A Schur complement for atoms coupled to cavities on an open chain of four sites

The bonds ⟨ij⟩ are 1–2, 2–3, 3–4. N bosonic excitations hop by −Σ t(bᵢ†bⱼ + bⱼ†bᵢ). On sites 1 and 4 a two-level atom holds at most one, at energy δ, and elsewhere a cavity holds any number, at energy 0. Enclose the lowest eigenvalue E₀ for
  (a) N = 2; t = 1; δ = −2
  (b) N = 2; t = 1; δ = −6
  (c) N = 2; t = 1; δ = −4

Bounds, including intermediate ones, are rounded outwards (lower ones down, upper ones up). Percentages come from the rounded numbers as printed.

(a) Use the symmetric wavefunction ψ of the N positions, labelled by the sites' occupations. A hop from a site with n bosons then carries a factor n. No off-diagonal element is positive, so by Perron–Frobenius some ground state is nonnegative and has every symmetry. Up to the site permutation (1 4)(2 3), the amplitudes (with their weights) are ψ₁ on 1100 (4), ψ₂ on 1010 (4), ψ₃ on 1001 (2), ψ₄ on 0200 (2), ψ₅ on 0110 (2). The weight w counts the configurations that share an amplitude, times N!/Π nᵢ!. H is symmetric for the squared norm Σ wψ², and ⟨H⟩ = Σ wψ(Hψ)/Σ wψ². On the amplitudes, H acts as
  (Hψ)₁ = −2ψ₁ − ψ₂ − ψ₄
  (Hψ)₂ = −ψ₁ − 2ψ₂ − ψ₃ − ψ₅
  (Hψ)₃ = −2ψ₂ − 4ψ₃
  (Hψ)₄ = −2ψ₁ − 2ψ₅
  (Hψ)₅ = −2ψ₂ − 2ψ₄

Single out ψ₃, which has the lowest diagonal entry. Call its index a, and write Hₐₖ for the coefficient of ψₖ in (Hψ)ₐ. The block Q of the other amplitudes has no positive off-diagonal element. So for any positive vector u, it exceeds the diagonal matrix of the ratios dₖ = (Qu)ₖ/uₖ by a sum of squares. Eliminating those amplitudes then proves H ≥ E, if E is below every dₖ and Σₖ HₐₖHₖₐ/(dₖ − E) ≤ Hₐₐ − E. With u = (1, …, 1) the ratios are −4, −4, −4, −4, and E = −5.42 passes:
  2/(−4 + 5.42) ≤ 1.4085 ≤ −4 + 5.42 = 1.42.

With u = (3, 6, 3, 4) the ratios are −5, −19/6, −14/3, −9/2, and E = −5.06 passes:
  2/(−19/6 + 5.06) ≤ 1.0564 ≤ −4 + 5.06 = 1.06.

For an upper bound, ψ = (5, 11, 22, 4, 6) has Hψ = (−25, −55, −110, −22, −30) and ⟨H⟩ = (−500 − 2420 − 4840 − 176 − 360)/(100 + 484 + 968 + 32 + 72) = −1037/207 ≤ −5.0096. Second-order perturbation theory, Hₐₐ − Σₖ HₐₖHₖₐ/(Hₖₖ − Hₐₐ), gives −4 − 1 = −5, provably too high.

Hence −5.06 ≤ E₀ ≤ −5.0096, a gap of 5.0% of the trial energy's depth below the best unsymmetrized configuration (at −4). Numerically (uncertified) E₀ ≈ −5.0110, so the lower bound has 97% of the slack.

(b) Now
  (Hψ)₁ = −6ψ₁ − ψ₂ − ψ₄
  (Hψ)₂ = −ψ₁ − 6ψ₂ − ψ₃ − ψ₅
  (Hψ)₃ = −2ψ₂ − 12ψ₃
  (Hψ)₄ = −2ψ₁ − 2ψ₅
  (Hψ)₅ = −2ψ₂ − 2ψ₄

Single out ψ₃. With u = (1, …, 1) the ratios are −8, −8, −4, −4, and E = −12.45 passes:
  2/(−8 + 12.45) ≤ 0.4495 ≤ −12 + 12.45 = 0.45.

With u = (1, 2, 1, 1) the ratios are −9, −7, −4, −6, and E = −12.38 passes:
  2/(−7 + 12.38) ≤ 0.3718 ≤ −12 + 12.38 = 0.38.

For an upper bound, ψ = (1, 5, 30, 0, 1) has Hψ = (−11, −62, −370, −4, −10) and ⟨H⟩ = (−44 − 1240 − 22200 − 20)/(4 + 100 + 1800 + 2) ≤ −12.3315. Second-order perturbation theory gives −12 − 1/3 ≈ −12.333, within the bounds.

Hence −12.38 ≤ E₀ ≤ −12.3315, a gap of 15% of the trial energy's depth below the best unsymmetrized configuration (at −12). Numerically E₀ ≈ −12.3336, so the lower bound has 96% of the slack.

(c) Now
  (Hψ)₁ = −4ψ₁ − ψ₂ − ψ₄
  (Hψ)₂ = −ψ₁ − 4ψ₂ − ψ₃ − ψ₅
  (Hψ)₃ = −2ψ₂ − 8ψ₃
  (Hψ)₄ = −2ψ₁ − 2ψ₅
  (Hψ)₅ = −2ψ₂ − 2ψ₄

Single out ψ₃. With u = (1, …, 1) the ratios are −6, −6, −4, −4, and E = −8.74 passes:
  2/(−6 + 8.74) ≤ 0.7300 ≤ −8 + 8.74 = 0.74.

With u = (1, 3, 1, 1) the ratios are −8, −14/3, −4, −8, and E = −8.52 passes:
  2/(−14/3 + 8.52) ≤ 0.5191 ≤ −8 + 8.52 = 0.52.

For an upper bound, ψ = (2, 7, 28, 1, 2) has Hψ = (−16, −60, −238, −8, −16) and ⟨H⟩ = (−128 − 1680 − 13328 − 16 − 64)/(16 + 196 + 1568 + 2 + 8) = −7608/895 ≤ −8.5005. Second-order perturbation theory gives −8 − 1/2 = −8.5, provably too high.

Hence −8.52 ≤ E₀ ≤ −8.5005, a gap of 3.9% of the trial energy's depth below the best unsymmetrized configuration (at −8). Numerically E₀ ≈ −8.5014, so the lower bound has 95% of the slack.